Building the Kantorovich potential of five electrons on 10 sites of a Lieb lattice

A finite lattice model has five electrons, at most one per site. The sites are A (1,0), B (2,0), C (3,0), D (0,1), E (2,1), F (0,2), G (1,2), H (2,2), J (3,2), K (2,3):

    A B C
  D   E
  F G H J
      K

The Coulomb pair energy 100/r is rounded to w = 100, 71, 50, 45, 35, 33, 32, 28 at squared distances r² = 1, 2, 4, 5, 8, 9, 10, 13. The mean occupations are ρ = A 0.5, B 0.35, C 0.5, D 0.3, E 0.5, F 0.55, G 0.6, H 0.5, J 0.55, K 0.65. A plan is a mixture of configurations (lists of occupied sites) with these means, and V is the least mean repulsion of any plan. No quantum state with these occupations has less.

The pair energies are
    B   C  D   E   F   G   H   J   K
A 100  50 71  71  45  50  45  35  32
B     100 45 100  35  45  50  45  33
C         32  71  28  35  45  50  32
D             50 100  71  45  32  35
E                 45  71 100  71  50
F                    100  50  33  45
G                        100  50  71
H                            100 100
J                                 71

Given any potential u on the sites, call a configuration's repulsion minus its sum of u its net energy. If c is the lowest of the 252 net energies, averaging gives V ≥ c + Σ u_i ρ_i. Start from the Hartree potential Σ_{j≠i} w_ij ρ_j, rounded: u = A 234, B 281, C 212, D 253, E 310, F 234, G 294, H 334, J 248, K 235. The lowest is BDGHJ, with c = 583 − 281 − 253 − 294 − 334 − 248 = −827, so V ≥ −827 + 1313.5 = 486.5.

If every lowest configuration has at most k electrons in a set S, but ρ(S) > k, raising u on S by δ gains δ(ρ(S) − k), until a fuller configuration ties. Each step scans many sets for an S with a large gain. It lists the configurations that are lowest, then one that ties with them soonest and its present net energy. A site written twice counts double, and is raised by 2δ.
1. S = ACEFGHJK has ρ = 4.35 but gets 3 from BDGHJ. ACFHJ has 5 there, at 481 − 234 − 212 − 234 − 334 − 248 = −781, so δ = 46/2 = 23. Now u = (257, 281, 235, 253, 333, 257, 317, 357, 271, 258), c = −896, V ≥ 517.55.
2. S = ABCEGJK has ρ = 3.65 but gets 3 from ACFHJ, BDGHJ. BDGJK has 4 there, at 498 − 281 − 253 − 317 − 271 − 258 = −882, so δ = 14. Now u = (271, 295, 249, 253, 347, 257, 331, 357, 285, 272), c = −938, V ≥ 526.65.
3. S = FG has ρ = 1.15 but gets 1 from ACFHJ, BDGHJ, BDGJK. AEFGJ has 2 there, at 571 − 271 − 347 − 257 − 331 − 285 = −920, so δ = 18. Now u = (271, 295, 249, 253, 347, 275, 349, 357, 285, 272), c = −956, V ≥ 529.35.
4. S = DEFHK has ρ = 2.5 but gets 2 from ACFHJ, AEFGJ, BDGHJ, BDGJK, BEFGJ. ACFHK has 3 there, at 472 − 271 − 249 − 275 − 357 − 272 = −952, so δ = 4. Now u = (271, 295, 249, 257, 351, 279, 349, 361, 285, 276), c = −964, V ≥ 531.35.
5. S = BCEHJK has ρ = 3.05 but gets at most 3 from ACFHJ, ACFHK, AEFGJ, AEFJK, BDGHJ, BDGJK, BEFGJ, CDEGK. BEFJK has 4 there, at 528 − 295 − 351 − 279 − 285 − 276 = −958, so δ = 6. Now u = (271, 301, 255, 257, 357, 279, 349, 367, 291, 282), c = −982, V ≥ 531.65.
6. S = ABCEGHJK has ρ = 4.15 but gets 4 from ACFHJ, ACFHK, AEFJK, BDGHJ, BDGJK, BEFGJ, BEFJK, CDEGK. ACEGK has 5 there, at 533 − 271 − 255 − 357 − 349 − 282 = −981, so δ = 1. Now u = (272, 302, 256, 257, 358, 279, 350, 368, 292, 283), c = −986, V ≥ 531.8.
7. S = CEFGGHHJJKK has ρ = 6.15 but gets 6 from ACEGK, ACFHJ, ACFHK, AEFJK, BDGHJ, BDGJK, BEFGJ, BEFJK, CDEGK. AEGJK has 7 there, at 572 − 272 − 358 − 350 − 292 − 283 = −983, so δ = 3. Now u = (272, 302, 259, 257, 361, 282, 356, 374, 298, 289), c = −1004, V ≥ 532.25.

The lowest configurations can now be mixed into ρ, and such a plan attains the bound:
probability | configuration | repulsion | sum of u
0.3 | ACFHK | 50 + 45 + 45 + 32 + 28 + 45 + 32 + 50 + 45 + 100 = 472 | 1476
0.15 | AEGJK | 71 + 50 + 35 + 32 + 71 + 71 + 50 + 50 + 71 + 71 = 572 | 1576
0.15 | BDGHJ | 45 + 45 + 50 + 45 + 71 + 45 + 32 + 100 + 50 + 100 = 583 | 1587
0.15 | BEFGJ | 100 + 35 + 45 + 45 + 45 + 71 + 71 + 100 + 33 + 50 = 595 | 1599
0.15 | CDEGK | 32 + 71 + 35 + 32 + 50 + 71 + 35 + 71 + 50 + 71 = 518 | 1522
0.05 | ACFHJ | 50 + 45 + 45 + 35 + 28 + 45 + 50 + 50 + 33 + 100 = 481 | 1485
0.05 | BEFJK | 100 + 35 + 45 + 33 + 45 + 71 + 50 + 33 + 45 + 71 = 528 | 1532
Hence V = 0.3·472 + 0.15·572 + 0.15·583 + 0.15·595 + 0.15·518 + 0.05·481 + 0.05·528 = 532.25, which is 124.26 below the mean field, Σ_{i<j} w_ij ρ_i ρ_j = 656.51. Relative to that 124.26, the gap was 37% initially, 4.5% after step 2, 0.72% after step 4 and 0.36% after step 6.

Other starting points would have given:
trial potential | u, rounded | lowest | V ≥ | gap
zero | 0, 0, 0, 0, 0, 0, 0, 0, 0, 0 | ACFJK | 421 | 90%
the Fermi–Amaldi potential, 4/5 of Σ_{j≠i} w_ij ρ_j | 187, 225, 170, 202, 248, 187, 235, 267, 198, 188 | BDGJK | 500.3 | 26%
the potential of ρ less the one unit of charge nearest the site (its own first) | 188, 216, 167, 187, 260, 189, 254, 284, 203, 200 | BDGJK | 517.2 | 12%